Sharing out the kinetic energy in H₁₁¹⁰⁺ as a centred tetrahedron with a larger concentric octahedron

Nucleus 1 (charge 1) is at the origin; nuclei 2–5 (charge 1) are 0.96 from the origin along (1,1,1), (1,−1,−1), (−1,1,−1) and (−1,−1,1); nuclei 6–11 (charge 1) are 1.44 from the origin along ±x, ±y and ±z. They are held fixed. An electron in ℝ³, at distances r₁, …, r₁₁ from them, has H = −½Δ − 1/r₁ − … − 1/r₁₁ in atomic units. How well do fragments of fewer than 11 nuclei bound its ground energy E from below?

Bounds are rounded outwards (lower ones down, upper ones up). Gaps, and the percentages of them closed, come from the printed bounds.

The point group Td makes the sites within {2–5} and {6–11} equivalent. The distances are
site | to 1 | to 2–5 | to 6–11
1 | – | 0.96 (×4) | 1.44 (×6)
2 | 0.96 | 1.57 (×3) | 1.18 (×3), 2.14 (×3)
6 | 1.44 | 1.18 (×2), 2.14 (×2) | 2.04 (×4), 2.88

If H is an average of Hamiltonians with charges on fewer sites, E is at least the average of their ground energies, since H's ground state is a trial state for each of these fragments. If each fragment's weight is shared among its images under Td, it's enough to match the total charges 1 on {1}, 4 on {2–5} and 6 on {6–11}. Single atoms do best with charge 11 each and the weights 1/11, 4/11 and 6/11, which gives E ≥ −60.5. For more sites, a search with linear programs picks weights, and charges in steps of 0.5. Beyond pairs it skips some sets of sites, favouring the most spread out. Pairs are certified in spheroidal coordinates, larger fragments by Birman–Schwinger.

With nearest-neighbour pairs:
−½Δ − 7/r₁ ≥ −24.5, weight 1/7
−½Δ − 4.5/r₂ − 7/r₆ (sites 1.18 apart) ≥ −28.32, weight 4/7
−½Δ − 5/r₂ − 7/r₆ ≥ −28.75, weight 2/7
The charges add up: (1/7)(7) = 1 on {1}; (4/7)(4.5) + (2/7)(5) = 4 on {2–5}; (4/7)(7) + (2/7)(7) = 6 on {6–11}. So E ≥ −(1/7)(24.5) − (4/7)(28.32) − (2/7)(28.75) ≥ −27.90.

With all pairs:
−½Δ − 5.5/r₁ − 5.5/r₆ (sites 1.44 apart) ≥ −19.03, weight 2/11
−½Δ − 5.5/r₂ − 5.5/r₉ (sites 2.14 apart) ≥ −17.70, weight 8/11
−½Δ − 5.5/r₆ − 5.5/r₁₁ (sites 2.88 apart) ≥ −17.04, weight 1/11
The charges add up: (2/11)(5.5) = 1 on {1}; (8/11)(5.5) = 4 on {2–5}; (2/11)(5.5) + (8/11)(5.5) + (1/11)(11) = 6 on {6–11}. So E ≥ −(2/11)(19.03) − (8/11)(17.70) − (1/11)(17.04) ≥ −17.89.

With triples:
−½Δ − 4/r₁ − 4/r₆ − 4/r₁₁ (sites 1.44, 1.44, 2.88 apart) ≥ −13.64, weight 1/4
−½Δ − 4/r₂ − 4/r₃ − 4/r₄ (sites 1.57, 1.57, 1.57 apart) ≥ −13.52, weight 1/12
−½Δ − 3.5/r₂ − 3.5/r₃ − 3.5/r₁₁ (sites 1.57, 2.14, 2.14 apart) ≥ −10.29, weight 4/21
−½Δ − 3.5/r₂ − 3.5/r₉ − 3.5/r₁₀ (sites 2.14, 2.14, 2.04 apart) ≥ −9.65, weight 10/21
The charges add up: (1/4)(4) = 1 on {1}; (1/12)(12) + (4/21)(7) + (10/21)(3.5) = 4 on {2–5}; (1/4)(8) + (4/21)(3.5) + (10/21)(7) = 6 on {6–11}. So E ≥ −(1/4)(13.64) − (1/12)(13.52) − (4/21)(10.29) − (10/21)(9.65) ≥ −11.10.

With quadruples:
−½Δ − 2.5/r₁ − 2.5/r₂ − 3/r₉ − 3/r₁₀ (sites 0.96, 1.44, 1.44, 2.14, 2.14, 2.04 apart) ≥ −10.16, weight 2/5
−½Δ − 2.5/r₂ − 3/r₃ − 2.5/r₇ − 3/r₁₁ (sites 1.57, 1.18, 2.14, 2.14, 2.14, 2.04 apart) ≥ −9.21, weight 27/55
−½Δ − 2.5/r₂ − 2.5/r₉ − 2.5/r₁₀ − 2.5/r₁₁ (sites 2.14, 2.14, 2.14, 2.04, 2.04, 2.04 apart) ≥ −7.24, weight 3/55
−½Δ − 3/r₂ − 3/r₉ − 3/r₁₀ − 3/r₁₁ ≥ −9.23, weight 3/55
The charges add up: (2/5)(2.5) = 1 on {1}; (2/5)(2.5) + (27/55)(5.5) + (3/55)(2.5) + (3/55)(3) = 4 on {2–5}; (2/5)(6) + (27/55)(5.5) + (3/55)(7.5) + (3/55)(9) = 6 on {6–11}. So E ≥ −(2/5)(10.16) − (27/55)(9.21) − (3/55)(7.24) − (3/55)(9.23) ≥ −9.49.

All 11 nuclei together, with 18 Sturmian shells each, give −8.2772 ≤ E ≤ −8.2756 in 3.8 s. Gaps are measured from −8.2756.
fragments | site sets tried | lower | gap/(−E) | previous gap closed | added time
atoms | 3 | −60.5 | 631% | – | –
nearest-neighbour pairs | 2 | −27.90 | 237% | 62% | 0.4 s
all pairs | 7 | −17.89 | 116% | 51% | 0.4 s
triples | 10 | −11.10 | 34% | 71% | 16 s
quadruples | 11 | −9.49 | 15% | 57% | 22 s

By weight, the chosen pairs are 2.08 apart, against 1.72 over all 55 pairs. Searching again without one pair and its equivalents takes −17.89 to −18.21 for {1,6}, −18.01 for {2,9} and −17.96 for {6,11}. The pair bound lets each fragment choose its own state, with these uncertified moments:
state | ⟨−½Δ⟩ | ⟨1/r⟩ at 1 | ⟨1/r⟩ at 2–5 | ⟨1/r⟩ at 6–11
{1,6}, charges 5.5, 5.5 | 14.7 | 3.07 | – | 3.07
{2,9}, charges 5.5, 5.5 | 15.1 | – | 2.98 | 2.98
{6,11}, charges 5.5, 5.5 | 15.1 | – | – | 2.92
all 11 | 1.5 | 1.63 | 0.995 | 0.692
On average they pay 15.0 of kinetic energy for 32.9 of attraction, where the real state pays 1.5 for 9.8.

The nuclei repel by at least 34.84, so the −27.90 from nearest-neighbour pairs, unlike the atoms' bound, puts this geometry above −0.5, the energy of hydrogen and 10 distant bare nuclei.